10 repelling beads joined by 9 springs into a tree

Classical beads a to j move in three dimensions. Each of the springs ab, bc, cd, ci, de, dh, ef, eg, ij has the energy r²/2, and each of the 45 pairs of beads adds −ln r, r being their distance. Springs can cross. Enclose the lowest energy E₀.

Bounds are rounded outwards (lower ones down, upper ones up), the best c down, and energies in other dimensions up. Unless stated otherwise, gaps come from the printed bounds.

For any w > 0, −ln r ≥ m(w) − wr²/2 with m = (1 + ln w)/2, and equality at w = 1/r². Giving each pair a weight w leaves Σ m(w) plus a quadratic form in the positions, with the matrix Ω = L − L(w), where L is the springs' graph Laplacian and L(w) that of the weights. So Ω ⪰ 0 proves E₀ ≥ Σ m(w).

Equal weights. The degrees are 1, 2, 3, 3, 3, 1, 1, 1, 2, 1, and det(λ − L) = λ(λ − 1)(λ² − 3λ + 1)(λ⁶ − 14λ⁵ + 73λ⁴ − 175λ³ + 192λ² − 83λ + 10). Its lowest nonzero root, 0.19196, must cover the eigenvalue 10w of L(w), so w = 0.01919 (rounded down) and E₀ ≥ −66.46.

Paths. There are 9, 11, 12, 9, 4 pairs at graph distances D = 1, 2, 3, 4, 5. Try w = c/D². By Cauchy–Schwarz a pair's r² is at most D times the sum of r² along a shortest path, so it loads each spring there by c/D, shared equally among such paths. The loads, divided by c, are
cd: 1 + 4/2 + 8/3 + 8/4 + 4/5 = 8.4667
de: 1 + 4/2 + 6/3 + 6/4 + 4/5 = 7.3
bc ci: 1 + 3/2 + 5/3 + 5/4 + 2/5 = 5.8167
dh: 1 + 2/2 + 4/3 + 2/4 = 3.8333
ef eg: 1 + 2/2 + 2/3 + 2/4 + 2/5 = 3.5667
ab ij: 1 + 1/2 + 2/3 + 3/4 + 2/5 = 3.3167
Loads up to 1 keep Ω ⪰ 0, so c ≈ 0.1181. The unrounded c gives m ≈ −0.5681, −1.2612, −1.6667, −1.9544, −2.1775 and E₀ ≥ −65.29. Testing Ω directly allows c = 0.1794, for −55.89.

Free weights. E is convex in the Gram matrix of the beads, so its minimum in 9 dimensions is easy to find, and its unrounded distances give the best w, here rounded down.
pairs | D | r | w | m | r in 3D
ab ij | 1 | 1.664 | 0.361 | −0.0094 | 1.66
bc ci | 1 | 2.387 | 0.175 | −0.3715 | 2.39
cd | 1 | 3.328 | 0.0902 | −0.7029 | 3.33
de | 1 | 3.032 | 0.108 | −0.6128 | 3.03
dh | 1 | 1.395 | 0.513 | 0.1663 | 1.39
ef eg | 1 | 1.711 | 0.341 | −0.0379 | 1.71
ac cj | 2 | 4.051 | 0.0609 | −0.8993 | 4.05
bd di | 2 | 5.271 | 0.0359 | −1.1635 | 5.27
bi | 2 | 3.442 | 0.0844 | −0.7361 | 3.44
ce | 2 | 6.296 | 0.0252 | −1.3405 | 6.30
ch | 2 | 4.008 | 0.0622 | −0.8887 | 4.01
df dg | 2 | 4.536 | 0.0486 | −1.0121 | 4.54
eh | 2 | 3.273 | 0.0933 | −0.6860 | 3.27
fg | 2 | 1.983 | 0.254 | −0.1852 | 1.98
ad dj | 3 | 6.808 | 0.0215 | −1.4199 | 6.81
ai bj | 3 | 4.763 | 0.044 | −1.0618 | 4.76
be ei | 3 | 8.124 | 0.0151 | −1.5965 | 8.13
bh hi | 3 | 5.852 | 0.0291 | −1.2685 | 5.85
cf cg | 3 | 7.744 | 0.0166 | −1.5492 | 7.75
fh gh | 3 | 4.673 | 0.0457 | −1.0428 | 4.67
ae ej | 4 | 9.564 | 0.0109 | −1.7595 | 9.57
ah hj | 4 | 7.339 | 0.0185 | −1.4950 | 7.34
aj | 4 | 5.786 | 0.0298 | −1.2566 | 5.78
bf bg fi gi | 4 | 9.528 | 0.011 | −1.7549 | 9.35–9.71
af ag fj gj | 5 | 10.929 | 0.00837 | −1.8916 | 10.67–11.19
Ω has the diagonal 0.437, 1.234, 2.317, 2.077, 2.04, 0.255, 0.255, 0.145, 1.234, 0.437, and exact elimination finds only the positive pivots 0.437, 0.298, 0.494, 0.932, 1.42, 0.001, 0.0008, 0.001, 0.009. So E₀ ≥ −50.203. Weights of 14 digits (<0.01 s) give −50.1567, and with the best of 150 descents in 3D,
−50.1567 ≤ E₀ ≤ −50.1529.

Relative to the spring energy, which the virial theorem fixes at 22.5, the gap is 72% with equal weights, 67% with paths, 25% with the best c and 0.017% with free weights. The relaxed optimum spans 4 dimensions (numerically), with Σx² = 164, 22.7, 3.60, 1.97 along its principal axes. The trial has Σx² = 164, 24.6, 3.60. Of the gap, from unrounded values, under 0.1% is the quadratic form Ω, and the tangents lose over 99.9%, led by the rows of af (61.7%) and bf (37.8%). The best energies found in 1D (−45.9716) and in 2D (−50.1174) obey the same bound.